Counting the levels of an ion with a frozen exponential core

In the continuum in three dimensions, H = −½∇² + V(r) in atomic units, with V(r) = −6/r − 2(1/r + 3)e^(−6r). For E = −0.2, −0.4 and −0.8, limit the number N(ℓ) of levels below E with angular momentum ℓ, and the total Σ(2ℓ + 1)N(ℓ).

Limits and their constants are rounded outwards to the digits shown (lower ones down, upper ones up), before being turned into whole counts; bounds on q may have an extra margin. The tables' limits and the percentages come from the printed numbers.

In t = ln r, N(ℓ) counts the levels of −d²/dt² − q below −λ², where λ = ℓ + ½ and q = r²(E − V)/0.5. At E = −0.2, q = 12r − 0.4r² + (4r + 12r²)e^(−6r), which peaks at r ≈ 15 and vanishes at 30.0. As q ≤ 90.01 ≤ 9.5², only ℓ ≤ 8 can count (Hardy). Each nodal interval needs its own share of ∫q₊^p dt, where q₊ = max(q, 0) (Bargmann for p = 1, otherwise Glaser–Martin–Grosse–Thirring):
∫q₊ dt ≈ 181.00, times 1/2, gives N ≤ 90.51/λ
∫q₊² dt ≈ 10806, times 3/16, gives N ≤ 2027/λ³
∫q₊⁴ dt ≈ 5.9987×10⁷, times 945/8192, gives N ≤ 6920000/λ⁷
∫√q₊ dt ≈ 30.299, times 2/π, gives N ≤ 19.29, as V is monotonic (Calogero–Cohn)
Solvable wells in t, with y ∝ r^b, give both limits. Morse's c + A(2y − y²) has ⌈(√A − √(λ² − c))/|b| − ½⌉ levels. A negative count means none. Interval arithmetic proves:
(a) Aimed at ℓ = 6, y = r/15 allows q ≥ −2 + 92(2y − y²), so N ≥ ⌈9.091 − √(λ² + 2)⌉.
(b) Aimed at ℓ = 0, y = r/14 allows q ≥ 83(2y − y²), so N ≥ ⌈8.610 − λ⌉.
(c) Aimed at ℓ = 6, y = r/15 allows q ≤ 1.01 + 89(2y − y²), so N ≤ ⌈8.934 − √(λ² − 1.01)⌉ for λ² > 1.01.
(d) Aimed at ℓ = 0, y = r/18 allows q ≤ 0.16 + 120(2y − y²), so N ≤ ⌈10.455 − √(λ² − 0.16)⌉.
The table has the three integral limits that depend on λ, which are to be rounded down, and the lettered ones, which are to be rounded up. Then come the range that all the limits prove, Calogero and Cohn's included, and the true N from a validated node count.
ℓ | p=1 | p=2 | p=4 | (a) | (b) | (c) | (d) | proved | N
0 | 181.1 | 16300 | 886000000 | 7.59 | 8.11 | none | 10.16 | 9–11 | 9
1 | 60.4 | 601 | 406000 | 7.02 | 7.11 | 7.83 | 9.01 | 8 | 8
2 | 36.3 | 130 | 11400 | 6.21 | 6.11 | 6.65 | 7.99 | 7 | 7
3 | 25.9 | 47.3 | 1080 | 5.31 | 5.11 | 5.59 | 6.98 | 6 | 6
4 | 20.2 | 22.3 | 186 | 4.37 | 4.11 | 4.55 | 5.98 | 5 | 5
5 | 16.5 | 12.2 | 45.5 | 3.41 | 3.11 | 3.53 | 4.97 | 4 | 4
6 | 13.93 | 7.39 | 14.2 | 2.43 | 2.11 | 2.52 | 3.97 | 3 | 3
7 | 12.1 | 4.81 | 5.19 | 1.45 | 1.11 | 1.51 | 2.97 | 2 | 2
8 | 10.7 | 3.31 | 2.16 | 0.47 | 0.11 | 0.50 | 1.97 | 1 | 1
The total, 285, is bracketed by 9 + 24 + 35 + 42 + 45 + 44 + 39 + 30 + 17 = 285 and 11 + 24 + 35 + 42 + 45 + 44 + 39 + 30 + 17 = 287. For ℓ ≤ 8, Bargmann alone allows 1591, and all the integrals 792. Numerically, as λ rises from ½, N drops at λ ≈ 1.102, 2.026, 2.993, 3.987, 4.987, 5.987, 6.987, 7.987 and 8.987. These have Σλ ≈ 45.043 and Σλ³ ≈ 2014.9, which are 50% and 99% of their Lieb–Thirring limits, 90.51 and 2027.

At E = −0.4, q = 12r − 0.8r² + (4r + 12r²)e^(−6r), which peaks at r ≈ 7.5 and vanishes at 15.0. As q ≤ 45.01 ≤ 7.5², only ℓ ≤ 6 can count. The integrals are about 91.000, 2705.4, 3749500 and 21.570, so N ≤ 45.51/λ, 507.3/λ³, 432600/λ⁷ and 13.74.
(a) Aimed at ℓ = 0, y = r/7.5 allows q ≥ 45(2y − y²), so N ≥ ⌈6.208 − λ⌉.
(b) Aimed at ℓ = 4, y = r/7.5 allows q ≤ 1.01 + 44(2y − y²), so N ≤ ⌈6.134 − √(λ² − 1.01)⌉ for λ² > 1.01.
(c) Aimed at ℓ = 0, y = r/8.1 allows q ≤ 0.23 + 52(2y − y²), so N ≤ ⌈6.712 − √(λ² − 0.23)⌉.
ℓ | p=1 | p=2 | p=4 | (a) | (b) | (c) | proved | N
0 | 91.1 | 4060 | 55400000 | 5.70 | none | 6.58 | 6–7 | 6
1 | 30.4 | 151 | 25400 | 4.70 | 5.03 | 5.30 | 5–6 | 5
2 | 18.3 | 32.5 | 709 | 3.70 | 3.85 | 4.26 | 4 | 4
3 | 13.1 | 11.9 | 67.3 | 2.70 | 2.79 | 3.25 | 3 | 3
4 | 10.2 | 5.57 | 11.6 | 1.70 | 1.75 | 2.24 | 2 | 2
5 | 8.28 | 3.05 | 2.85 | 0.70 | 0.73 | 1.24 | 1 | 1
6 | 7.01 | 1.85 | 0.89 | −0.30 | −0.28 | 0.23 | 0 | 0
The total, 91, is bracketed by 6 + 15 + 20 + 21 + 18 + 11 = 91 and 7 + 18 + 20 + 21 + 18 + 11 = 95.

At E = −0.8, q = 12r − 1.6r² + (4r + 12r²)e^(−6r), which peaks at r ≈ 3.8 and vanishes at 7.50. As q ≤ 22.51 ≤ 5.5², only ℓ ≤ 4 can count. The integrals are about 46.000, 680.30, 234620 and 15.400, so N ≤ 23.01/λ, 127.6/λ³, 27070/λ⁷ and 9.81.
(a) Aimed at ℓ = 3, y = r/3.8 allows q ≥ −1.61 + 24(2y − y²), so N ≥ ⌈4.398 − √(λ² + 1.61)⌉.
(b) Aimed at ℓ = 0, y = r/3.5 allows q ≥ 21(2y − y²), so N ≥ ⌈4.082 − λ⌉.
(c) Aimed at ℓ = 3, y = r/3.8 allows q ≤ 0.58 + 22(2y − y²), so N ≤ ⌈4.191 − √(λ² − 0.58)⌉ for λ² > 0.58.
(d) Aimed at ℓ = 0, y = r/4.4 allows q ≤ 0.18 + 29(2y − y²), so N ≤ ⌈4.886 − √(λ² − 0.18)⌉.
ℓ | p=1 | p=2 | p=4 | (a) | (b) | (c) | (d) | proved | N
0 | 46.1 | 1030 | 3470000 | 3.03 | 3.58 | none | 4.63 | 4–5 | 4
1 | 15.4 | 37.9 | 1590 | 2.43 | 2.58 | 2.90 | 3.45 | 3 | 3
2 | 9.21 | 8.17 | 44.4 | 1.59 | 1.58 | 1.81 | 2.43 | 2 | 2
3 | 6.58 | 2.98 | 4.21 | 0.67 | 0.58 | 0.78 | 1.42 | 1 | 1
4 | 5.12 | 1.41 | 0.73 | −0.28 | −0.42 | −0.24 | 0.41 | 0 | 0
The total, 30, is bracketed by 4 + 9 + 10 + 7 = 30 and 5 + 9 + 10 + 7 = 31.

Where the rounded working above lands on a short decimal, the bound is taken one unit further out, to allow for the digits not shown.